BH₃⁷⁺ as a trapezoid, lowest π state: a lower bound from the local energy of a combination of Slater functions

An electron moves around these fixed nuclei, with positions (x, y, z) in bohr:
  1: charge 5 at (−0.02, 0.02, 0)
  2: charge 1 at (−0.02, −1.18, 0)
  3: charge 1 at (1.02, 0.62, 0)
  4: charge 1 at (1.02, −1.78, 0)
E is the lowest level that is odd in z. In atomic units, without the constant repulsion between the nuclei, H = −∇²/2 + V, where V is the sum over the nuclei of −(charge)/(distance from the nucleus). The lowest such state is χ = z times a positive function, as it has no nodes beyond those that its symmetry forces. Since ∇²χ = 0, ∇²(χf) = χΔf, where Δf = ∇²f + 2∇χ·∇f/χ.
A variational calculation with many Gaussians gives E ≈ −5.040 (computed). The task is to prove a lower bound without a basis set.

Terms that are alike share a coefficient, and are written as sums:
  Σ is over all the nuclei
  Σ_A is over nucleus 1
  Σ_D is over nucleus 4
  Σ_K is over the pair (1, 2), 1.2 apart
  Σ_L is over the pair (1, 3), 1.2 apart
  Σ_M is over the pair (2, 4), 1.2 apart
  Σ_N is over the pair (3, 4), 2.4 apart
Inside a sum, a is the electron's distance from the first nucleus and b from the second. So |∇a| = 1 and Δa = 4/a, and c = ∇a·∇b is the cosine of the angle between the directions to the two nuclei. Also r² = x² + y² + z².

For a positive function P, which may have cusps but no kink across a surface, the local energy of φ = χP is
  W = Hφ/φ = V − ΔP/(2P).
For any state ψ of this symmetry, integration by parts gives ⟨ψ|H − W|ψ⟩ = ∫|∇ψ − ψ∇φ/φ|²/2 ≥ 0, so E ≥ inf W (Barta's inequality). If P is a linear combination of fixed functions, W ≥ a given bound is one linear constraint on the coefficients for each point, so the best bound comes from linear programs, and needs no integrals. Only a few constraints are active. Adding a multiple of f to P changes W at the rate ((V − W)f − Δf/2)/P. The sum of these rates, weighted by the active constraints' Lagrange multipliers, is the rate at which the best bound starts to change, so it gives the coefficient's sign. The exception is an f that outgrows P far away, as a negative coefficient would then make P negative. Limits are for ε → 0⁺. Where W diverges, the constraint is that its leading coefficient is not negative, and the rates are those of that coefficient. The rates use the printed coefficients. Multipliers and optimized values are only computed. The multipliers add up to 1, apart from those where W diverges, and negligible ones are left out. “Proved” means that P > 0 and W ≥ the bound were verified for all configurations by interval arithmetic on boxes, with 1/r as a coordinate far away, and with each pole bounded through its coefficient. Proved bounds are rounded down, and the gaps and their percentages come from the bounds and E as printed.

Far away, W tends to −k²/2 if P falls off as exp(−kr), so the bound can only approach E if k ≤ √(−2E) ≈ 3.17. Start with equal orbitals on all the nuclei, P = Σ(exp(−2.8a)). At a nucleus, W has a pole with coefficient 5.6/P minus the charge. For one nucleus of each kind:
  nucleus 1: P ≈ 1.072, coefficient 0.224
  nucleus 2: P ≈ 1.072, coefficient 4.224
  nucleus 3: P ≈ 1.039, coefficient 4.390
  nucleus 4: P ≈ 1.039, coefficient 4.390
No pole is negative, and E ≥ −7.3 is proved, which leaves a gap of 2.3 to the computed E. W is lowest at (0.2, −0.4, 0), 0.47 from nucleus 1, which is constraint (1).

Each new term comes from a scan of simple ones, with exponents and constants sized from the variational calculation. Every candidate in turn is added, with all the coefficients roughly optimized, and is set aside if that fails or makes them very large. One of the rest is picked by how close its bound comes to the computed E, with a penalty for a long formula. The other candidates shown are sampled afterwards, favouring those that gain, but leaving out any that beat it or nearly tie. Pairs of the candidates shown are tried too, though some may be skipped. A pair is kept only if it looks clearly better than those tried that include the term picked and have no tiny coefficient. The search also tries dropping a term that it added earlier. These tries are reported only when they are adopted.

Round 1. About 170 candidates are tried for a term βf, including these:
  f = Σ_N(ab exp(−2a − 2b)), Δf = Σ_N((4a/b + 4b/a − 12a − 12b + 2c + 8ab − 4ac − 4bc + 8abc) exp(−2a − 2b)).
  f = Σ_M(ab exp(−2a − 2b)), Δf = Σ_M((4a/b + 4b/a − 12a − 12b + 2c + 8ab − 4ac − 4bc + 8abc) exp(−2a − 2b)).
  f = Σ_K(exp(−2.8a)/(2 + b)), Δf = Σ_K((−11.2/(a(2 + b)) + 7.84/(2 + b) − 4/(b(2 + b)²) + 5.6c/(2 + b)² + 2/(2 + b)³) exp(−2.8a)).
  f = Σ_N(a exp(−2.8b)), Δf = Σ_N((4/a − 11.2a/b + 7.84a − 5.6c) exp(−2.8b)). It outgrows P far away, so β ≥ 0.
  f = Σ_L(ab exp(−5a − 5b)), Δf = Σ_L((4a/b + 4b/a − 10a(3 + c) − 10b(3 + c) + 2c + 50ab(1 + c)) exp(−5a − 5b)).
  f = Σ_L(ab exp(−2a − 2b)), Δf = Σ_L((4a/b + 4b/a − 12a − 12b + 2c + 8ab − 4ac − 4bc + 8abc) exp(−2a − 2b)).
  f = z² exp(−4√(0.5 + r²)), Δf = (6 + 16r²z²/(0.5 + r²) + 4r²z²/((0.5 + r²)√(0.5 + r²)) − 36z²/√(0.5 + r²)) exp(−4√(0.5 + r²)).
With all the coefficients optimized again:
  f | rate at (1) | best β | bound
  Σ_N(ab exp(−2a − 2b)) | −0.045 | −2.7 | −7.12
  Σ_M(ab exp(−2a − 2b)) | −0.086 | −3.4 | −6.95
  Σ_K(exp(−2.8a)/(2 + b)) | 0.80 | 19 | −5.97
  Σ_N(a exp(−2.8b)) | −0.30 | no gain (meaning under about 1% of what is left to gain)
  Σ_L(ab exp(−5a − 5b)) | −0.00058 | no gain
  Σ_L(ab exp(−2a − 2b)) | −0.12 | −0.89 | −7.15
  z² exp(−4√(0.5 + r²)) | −0.26 | −2.2 | −6.67
Keep Σ_K(exp(−2.8a)/(2 + b)), so that P = Σ(exp(−2.8a)) + β Σ_K(exp(−2.8a)/(2 + b)).
With β = 20, E ≥ −5.97 is proved, which leaves a gap of 0.93.
At the optimum, the active constraint is:
  (1) (0.5, 0.3, 0), 0.59 from nucleus 1: multiplier 1

Round 2. About 170 candidates are tried for a term γf, including these:
  f = Σ_A(a exp(−2.8a)), Δf = Σ_A((4/a − 16.8 + 7.84a) exp(−2.8a)). It outgrows P far away, so γ ≥ 0.
  f = Σ_A(exp(−2.8a)), Δf = Σ_A((7.84 − 11.2/a) exp(−2.8a)).
  f = Σ_L(exp(−1.4a − 1.4b)), Δf = Σ_L((−5.6/a − 5.6/b + 3.92(1 + c)) exp(−1.4a − 1.4b)).
  f = Σ_M(a² exp(−2.8b)), Δf = Σ_M((10 − 11.2a²/b + 7.84a² − 11.2ac) exp(−2.8b)). It outgrows P far away, so γ ≥ 0.
  f = Σ_L((a − b)² exp(−1.4a − 1.4b)), Δf = Σ_L((8(a − b)/a − 5.6(a − b)²/a − 8(a − b)/b − 5.6(a − b)²/b + 4(1 − c) + 3.92(1 + c)(a − b)²) exp(−1.4a − 1.4b)).
  f = Σ_M((a + b) exp(−1.4a − 1.4b)), Δf = Σ_M((4/a − 5.6(a + b)/a + 4/b − 5.6(a + b)/b − 5.6(1 + c) + 3.92(1 + c)(a + b)) exp(−1.4a − 1.4b)). It outgrows P far away, so γ ≥ 0.
One more from the sample is left out, because its weighted sum of rates is unreliable.
With all the coefficients optimized again:
  f | rate at (1) | best γ | bound
  Σ_A(a exp(−2.8a)) | −0.052 | no gain
  Σ_A(exp(−2.8a)) | 0.042 | 3.9 | −5.93
  Σ_L(exp(−1.4a − 1.4b)) | 0.52 | 6.3 | −5.78
  Σ_M(a² exp(−2.8b)) | −0.023 | no gain
  Σ_L((a − b)² exp(−1.4a − 1.4b)) | −0.51 | −3.1 | −5.66
  Σ_M((a + b) exp(−1.4a − 1.4b)) | −0.070 | no gain
Keep Σ_L((a − b)² exp(−1.4a − 1.4b)), so that P = Σ(exp(−2.8a)) + β Σ_K(exp(−2.8a)/(2 + b)) + γ Σ_L((a − b)² exp(−1.4a − 1.4b)).
With γ = −3 and β = 12, E ≥ −5.67 is proved, which leaves a gap of 0.63.

Round 3. About 170 candidates are tried for a term δf, including these:
  f = Σ_L(exp(−2.8a)/(2 + b)), Δf = Σ_L((−11.2/(a(2 + b)) + 7.84/(2 + b) − 4/(b(2 + b)²) + 5.6c/(2 + b)² + 2/(2 + b)³) exp(−2.8a)).
  f = Σ_M((a + b) exp(−1.4a − 1.4b)). It outgrows P far away, so δ ≥ 0.
  f = x exp(−2.8√(2 + r²))/(2 + r²), Δf = (−19.6x/((2 + r²)√(2 + r²)) − 14x/(2 + r²)² + 7.84r²x/(2 + r²)² + 14r²x/((2 + r²)²√(2 + r²)) + 8r²x/(2 + r²)³) exp(−2.8√(2 + r²)).
  f = Σ_D(a exp(−10a)), Δf = Σ_D((4/a − 60 + 100a) exp(−10a)).
  f = Σ_N(exp(−1.4a − 1.4b)), Δf = Σ_N((−5.6/a − 5.6/b + 3.92(1 + c)) exp(−1.4a − 1.4b)).
  f = Σ_D(a exp(−4a)), Δf = Σ_D((4/a − 24 + 16a) exp(−4a)).
With all the coefficients optimized again:
  f | best δ | bound
  Σ_L(exp(−2.8a)/(2 + b)) | −1.5 | −5.64
  Σ_M((a + b) exp(−1.4a − 1.4b)) | 0.79 | −5.61
  x exp(−2.8√(2 + r²))/(2 + r²) | 7.8 | −5.57
  Σ_D(a exp(−10a)) | no gain
  Σ_N(exp(−1.4a − 1.4b)) | 9.6 | −5.41
  Σ_D(a exp(−4a)) | −2.0 | −5.61
Keep Σ_N(exp(−1.4a − 1.4b)), so that P = Σ(exp(−2.8a)) + β Σ_K(exp(−2.8a)/(2 + b)) + γ Σ_L((a − b)² exp(−1.4a − 1.4b)) + δ Σ_N(exp(−1.4a − 1.4b)).
With δ = 10, γ = −3 and β = 40, E ≥ −5.42 is proved, which leaves a gap of 0.38.

Round 4. So far k = 2.8. Try other values in P = Σ(exp(−ka)) + β Σ_K(exp(−ka)/(2 + b)) + γ Σ_L((a − b)² exp(−0.5ka − 0.5kb)) + δ Σ_N(exp(−0.5ka − 0.5kb)), optimizing the coefficients for each:
  k = 2.2: −18.05
  k = 2.5: −6.51
  k = 2.7: −5.42
  k = 2.8: −5.41
  k = 2.9: −5.50
  k = 3.1: −5.80
So k stays at 2.8.

Round 5. About 170 candidates are tried for a term ηf, including these:
  f = Σ_L((a² − b²) exp(−4a)), Δf = Σ_L((−32a + 16b²/a + 16a² − 16b² + 16bc) exp(−4a)).
  f = Σ_M((a + b) exp(−1.4a − 1.4b)). It outgrows P far away, so η ≥ 0.
  f = Σ_L(exp(−2.24a − 0.56b)), Δf = Σ_L((−8.96/a − 2.24/b + 0.3136(17 + 8c)) exp(−2.24a − 0.56b)).
  f = Σ_M((a + b)² exp(−1.4a − 1.4b)), Δf = Σ_M((8(a + b)/a − 5.6(a + b)²/a + 8(a + b)/b − 5.6(a + b)²/b + 4(1 + c) − 11.2(1 + c)(a + b) + 3.92(1 + c)(a + b)²) exp(−1.4a − 1.4b)). It outgrows P far away, so η ≥ 0.
With all the coefficients optimized again:
  f | best η | bound
  Σ_L((a² − b²) exp(−4a)) | 2.0 | −5.33
  Σ_M((a + b) exp(−1.4a − 1.4b)) | no gain
  Σ_L(exp(−2.24a − 0.56b)) | 3.5 | −5.38
  Σ_M((a + b)² exp(−1.4a − 1.4b)) | no gain
Keep Σ_L((a² − b²) exp(−4a)), so that P = Σ(exp(−2.8a)) + β Σ_K(exp(−2.8a)/(2 + b)) + γ Σ_L((a − b)² exp(−1.4a − 1.4b)) + δ Σ_N(exp(−1.4a − 1.4b)) + η Σ_L((a² − b²) exp(−4a)).
With η = 2, δ = 20, γ = −2.4 and β = 70, E ≥ −5.34 is proved, which leaves a gap of 0.30.

So far, P = Σ(exp(−2.8a)) + 70 Σ_K(exp(−2.8a)/(2 + b)) − 2.4 Σ_L((a − b)² exp(−1.4a − 1.4b)) + 20 Σ_N(exp(−1.4a − 1.4b)) + 2 Σ_L((a² − b²) exp(−4a))
gives E ≥ −5.34. The gap is 6.0% of the binding energy, −E.

The search went further. Those steps are left out, as each gained little or was not proved, but they did lead to a better bound. The best one proved is E ≥ −5.3, which leaves a gap of 0.26, and comes from
  P = Σ(exp(−2.8a)) + 46 Σ_K(exp(−2.8a)/(2 + b)) − 2.6 Σ_L((a − b)² exp(−1.4a − 1.4b)) + 4 Σ_N(exp(−1.4a − 1.4b)) + Σ_L((a² − b²) exp(−4a)) + 6 Σ_K(ab exp(−2a − 2b)).